Entropy of a five-state model with exclusions on the square lattice

Each site of the infinite square lattice is in one of the states a, b, c, d, e. Nearest neighbours may not form the pairs ad, ae, bc, be, cc, dd or ee, in either order. All allowed configurations have weight 1. Bound κ = lim Z^(1/N), where Z sums these weights on a rectangle of N sites with free boundaries. The entropy per site is ln κ.

Bounds are rounded outwards (lower ones down, upper ones up). Gaps and percentages come from the printed numbers.

Let λₙ and μₙ be the growth factors of Z per row on an open strip and on a cylinder, with rows of n sites. Building Z column by column instead uses a matrix S that is symmetric, because the weights are mirror symmetric. Rayleigh's principle for S, with half of a strip as trial vector, gives κ^(n−m) ≥ λₙ/λₘ for odd m < n, and tr Sⁿ gives κⁿ ≤ μₙ for even n (Calkin–Wilf).

Each growth factor is the top eigenvalue of a transfer matrix T. Rows equivalent under spatial symmetry or exchanging a with b and c with d form one class, as do those joined by a slash, which continue alike. Entry (i, j) sums the weights of all rows of class j that can follow one of class i. Rows that are forbidden, or that nothing can follow, are left out.

Strip of 1, on a, c, e: T = [2 1 0; 1 1 1; 0 2 0] has the characteristic factor x³ − 3x² − x + 4, so λ₁ ≈ 2.8608.
Strip of 2, on aa, ab, ac, cd, ce: T = [2 2 2 0 0; 2 2 2 1 0; 1 1 2 1 1; 0 1 2 1 2; 0 0 1 1 2] maps (30, 34, 25, 22, 12) to (178, 200, 148, 130, 71), so 200/34 ≤ λ₂ ≤ 178/30. Numerically, λ₂ ≈ 5.9108. Closing it changes nothing, so μ₂ = λ₂.
Strip of 3, on aaa, aab, aac, aba, abd, aca, acd, ace, cac, cdc, cde, cec, ced, ece: T = [2 4 2 2 2 1 0 0 1 0 0 0 0 0; 2 4 2 2 2 1 1 0 0 0 0 0 0 0; 1 2 2 1 1 1 1 1 0 0 0 0 0 0; 2 4 2 2 2 1 2 0 1 1 0 0 0 0; 1 2 1 1 2 1 2 1 1 1 1 0 0 0; 1 2 2 1 2 1 2 0 1 1 0 1 0 0; 0 1 1 1 2 1 2 1 1 1 1 1 0 0; 0 0 1 0 1 0 1 0 1 1 0 1 1 0; 1 0 0 1 2 1 2 2 1 1 2 0 0 1; 0 0 0 1 2 1 2 2 1 1 2 1 0 1; 0 0 0 0 1 0 1 0 1 1 1 1 1 0; 0 0 0 0 0 1 2 2 0 1 2 0 0 2; 0 0 0 0 0 0 0 2 0 0 2 0 0 2; 0 0 0 0 0 0 0 0 1 1 0 2 2 0] maps (17, 17, 11, 20, 14, 15, 12, 5, 12, 11, 5, 6, 2, 3) to (219, 219, 139, 254, 182, 189, 154, 68, 150, 139, 62, 76, 26, 39), so 62/5 ≤ λ₃ ≤ 68/5. Numerically, λ₃ ≈ 12.799.
Cylinder of 3, on aaa/aab, aac, cde: T = [8 3 0; 4 3 0; 0 0 2] has the characteristic factor x² − 11x + 12, so μ₃ = (11 + √73)/2 ≈ 9.7720.
Cylinder of 4, on aaaa, aaab, aaac, aabb, abab, abac, abdc, acac, acdc, acec, cdcd, cdce, cece, cede: T = [2 8 4 4 2 4 0 2 0 0 0 0 0 0; 2 8 4 4 2 4 2 1 1 0 0 0 0 0; 1 4 4 2 1 3 2 1 1 1 0 0 0 0; 2 8 4 4 2 4 2 0 0 0 0 0 0 0; 2 8 4 4 2 4 4 2 4 0 1 0 0 0; 1 4 3 2 1 4 4 2 4 1 1 1 0 0; 0 2 2 1 1 4 4 2 4 2 1 2 0 0; 1 2 2 0 1 4 4 2 4 2 1 2 1 0; 0 1 1 0 1 4 4 2 4 3 1 3 1 0; 0 0 1 0 0 1 2 1 3 2 1 2 1 1; 0 0 0 0 1 4 4 2 4 4 1 4 2 0; 0 0 0 0 0 1 2 1 3 2 1 3 1 1; 0 0 0 0 0 0 0 1 2 2 1 2 2 2; 0 0 0 0 0 0 0 0 0 2 0 2 2 2] maps (129, 136, 89, 129, 161, 117, 95, 96, 85, 41, 80, 39, 23, 9) to (3200, 3379, 2211, 3198, 4000, 2899, 2360, 2383, 2109, 1019, 1987, 969, 570, 224), so 2899/117 ≤ μ₄ ≤ 224/9. Numerically, μ₄ ≈ 24.822.

Each eigenvalue lies between a Rayleigh quotient and the largest ratio (Tv)ᵢ/vᵢ of a positive vector (Collatz–Wielandt), and what follows uses those enclosures unrounded, or the exact values. The table takes the best m, and gives the least gap so far in ln κ over the entropy, Δ ≈ 0.787 per site. The time at n = 5 includes finding μ₅.
n | m | κ ≥ | κ ≤ | gap/Δ | time
2 | 1 | 2.0661 | 2.4313 | 21% | <0.01 s
3 | 1 | 2.1151 | – | 18% | <0.01 s
4 | 3 | 2.1864 | 2.2321 | 2.6% | 0.01 s
5 | 3 | 2.1889 | – | 2.5% | 0.04 s
6 | 5 | 2.1931 | 2.2074 | 0.83% | 0.3 s
7 | 5 | 2.1934 | – | 0.81% | 0.5 s
8 | 7 | 2.1941 | 2.2003 | 0.36% | 14 s

Parity matters here: μ₃^(1/3) = 2.138 is below κ.

Altogether 0.7857 ≤ ln κ ≤ 0.7886. Averaging each interaction independently, like Pauling, gives κ ≈ 5 × (14/25)² = 1.5680, whose logarithm lies 43% of Δ below the lower bound.